A one-dimensional mixture of four Bose gases with contact repulsion

Spinless particles fill an infinite line, with ħ = 1, total density 1 and pair potentials λc δ(x − x′). We bound the ground-state energy per particle, E, at λ = 0.02, 0.2, 1 and 10.

Species | Density | Mass | c with A | c with B | c with C | c with D
A (boson) | 0.1 | 1 | 8 | 6 | 5 | 3
B (boson) | 0.4 | 1 | 6 | 6 | 3 | 1
C (boson) | 0.4 | 0.5 | 5 | 3 | 5 | 2
D (boson) | 0.1 | 1.25 | 3 | 1 | 2 | 2

Bounds on E and e(γ) are rounded outwards (lower ones down, upper ones up). Gaps come from the printed numbers.

A Lieb–Liniger gas of density n, inverse mass μ and coupling g has the energy density μn³e(γ)/2, with γ = g/(μn). Here e rises from γ at weak coupling to π²/3, and is enclosed from its integral equation, at the unrounded γ. The lowest state of any symmetry is bosonic, so this is a lower bound for any set of species that share μ and g. Split H into such pieces, where the μ's of those that hold a species add to at most its 1/mass, and the g's of those that hold a pair to at most its λc. The pieces' energies add to a lower bound.

λ | Piece | n | μ | g | γ | e(γ) ≥ | Energy
0.02 | ABCD | 1 | 0.19 | 0.02 | 0.105 | 0.091486 | 0.008691
0.02 | ABC | 0.9 | 0.34 | 0.04 | 0.131 | 0.11176 | 0.013850
0.02 | ACD | 0.6 | 0.11 | 0.02 | 0.303 | 0.23814 | 0.002829
0.02 | AB | 0.5 | 0.27 | 0.06 | 0.444 | 0.33137 | 0.005592
0.02 | AC | 0.5 | 0.0893 | 0.02 | 0.448 | 0.33357 | 0.001862
So E ≥ 0.03282. Unused coupling: AD 0.02.
0.2 | ABCD | 1 | 0.26 | 0.2 | 0.769 | 0.5206 | 0.0677
0.2 | ABC | 0.9 | 0.47 | 0.4 | 0.946 | 0.6122 | 0.1049
0.2 | AB | 0.5 | 0.27 | 0.6 | 4.44 | 1.671 | 0.0282
0.2 | CD | 0.5 | 0.54 | 0.2 | 0.741 | 0.5051 | 0.0170
0.2 | C | 0.4 | 0.73 | 0.2 | 0.685 | 0.4743 | 0.0111
So E ≥ 0.228. Unused coupling: AA 0.4, AC 0.4, AD 0.4.
1 | ABCD | 1 | 0.35 | 1 | 2.86 | 1.313 | 0.2298
1 | ABC | 0.9 | 0.65 | 2 | 3.42 | 1.456 | 0.3450
1 | CD | 0.5 | 0.45 | 1 | 4.44 | 1.671 | 0.0470
1 | C | 0.4 | 0.55 | 1 | 4.55 | 1.689 | 0.0297
So E ≥ 0.651. Unused coupling: AA 5, AB 3, AC 2, AD 2, BB 3.
10 | ABCD | 1 | 0.51 | 10 | 19.6 | 2.714 | 0.692
10 | ABC | 0.9 | 0.487 | 20 | 45.6 | 3.019 | 0.536
10 | CD | 0.5 | 0.287 | 7.8 | 54.4 | 3.060 | 0.055
10 | A | 0.1 | 0.003 | 50 | 167000 | 3.288 | 5×10⁻⁶
10 | B | 0.4 | 0.003 | 30 | 25000 | 3.288 | 0.0003
10 | C | 0.4 | 0.716 | 12.2 | 42.6 | 3.002 | 0.069
10 | D | 0.1 | 0.003 | 2.2 | 7330 | 3.288 | 5×10⁻⁶
So E ≥ 1.35. Unused coupling: AB 30, AC 20, AD 20, CD 2.2.

From above, a group of species shares one Lieb–Liniger wavefunction, with μ averaged over its particles and g over its pairs. Groups that overlap are independent, and add the mean field λc n n′ for each two of their species. Separate domains divide the line; n is then the density inside one, and its energy is weighted by its share.

λ | Group | Domain (share) | n | μ | g | γ | e(γ) ≤ | Energy
0.02 | A | 1 (0.14) | 5/7 | 1 | 0.16 | 0.224 | 0.1823 | 0.004651
0.02 | B | 2 (0.86) | 20/43 | 1 | 0.12 | 0.258 | 0.2067 | 0.008943
0.02 | C | 2 (0.86) | 20/43 | 2 | 0.1 | 0.108 | 0.09330 | 0.008074
0.02 | D | 2 (0.86) | 5/43 | 0.8 | 0.04 | 0.430 | 0.3223 | 0.000174
Mean field adds 0.013953, so E ≤ 0.03580.
0.2 | A | 1 (0.13) | 10/13 | 1 | 1.6 | 2.08 | 1.078 | 0.0319
0.2 | B | 2 (0.87) | 40/87 | 1 | 1.2 | 2.61 | 1.245 | 0.0526
0.2 | CD | 2 (0.87) | 50/87 | 1.76 | 0.784 | 0.775 | 0.5239 | 0.0761
Mean field adds 0.1195, so E ≤ 0.281.
1 | A | 1 (0.11) | 10/11 | 1 | 8 | 8.80 | 2.219 | 0.0917
1 | BCD | 2 (0.89) | 90/89 | 64/45 | 298/81 | 2.56 | 1.230 | 0.8050
So E ≤ 0.897.
10 | AB | 1 (0.47) | 50/47 | 1 | 60.8 | 57.2 | 3.072 | 0.869
10 | C | 2 (0.45) | 8/9 | 2 | 50 | 28.1 | 2.870 | 0.907
10 | D | 3 (0.08) | 1.25 | 0.8 | 20 | 20.0 | 2.725 | 0.170
So E ≤ 1.95.

Method | λ = 0.02 | λ = 0.2 | λ = 1 | λ = 10
E ≥, pieces of one species (0.03 s per λ) | 0.01501 | 0.093 | 0.209 | 0.30
E ≥, pieces of up to two species (0.1 s) | 0.02719 | 0.186 | 0.498 | 0.95
E ≥, pieces of up to three species (0.2 s) | 0.03209 | 0.221 | 0.619 | 1.25
E ≥, pieces of up to four species (0.2 s) | 0.03282 | 0.228 | 0.651 | 1.35
E ≤, all independent | 0.03642 | 0.308 | 1.280 | 11.01
E ≤, one group | 0.03607 | 0.286 | 0.915 | 1.99
E ≤, all apart | 0.04637 | 0.347 | 1.007 | 1.95
E ≤, best grouping | 0.03580 | 0.281 | 0.897 | 1.95
best gap/upper bound | 8.3% | 19% | 27% | 31%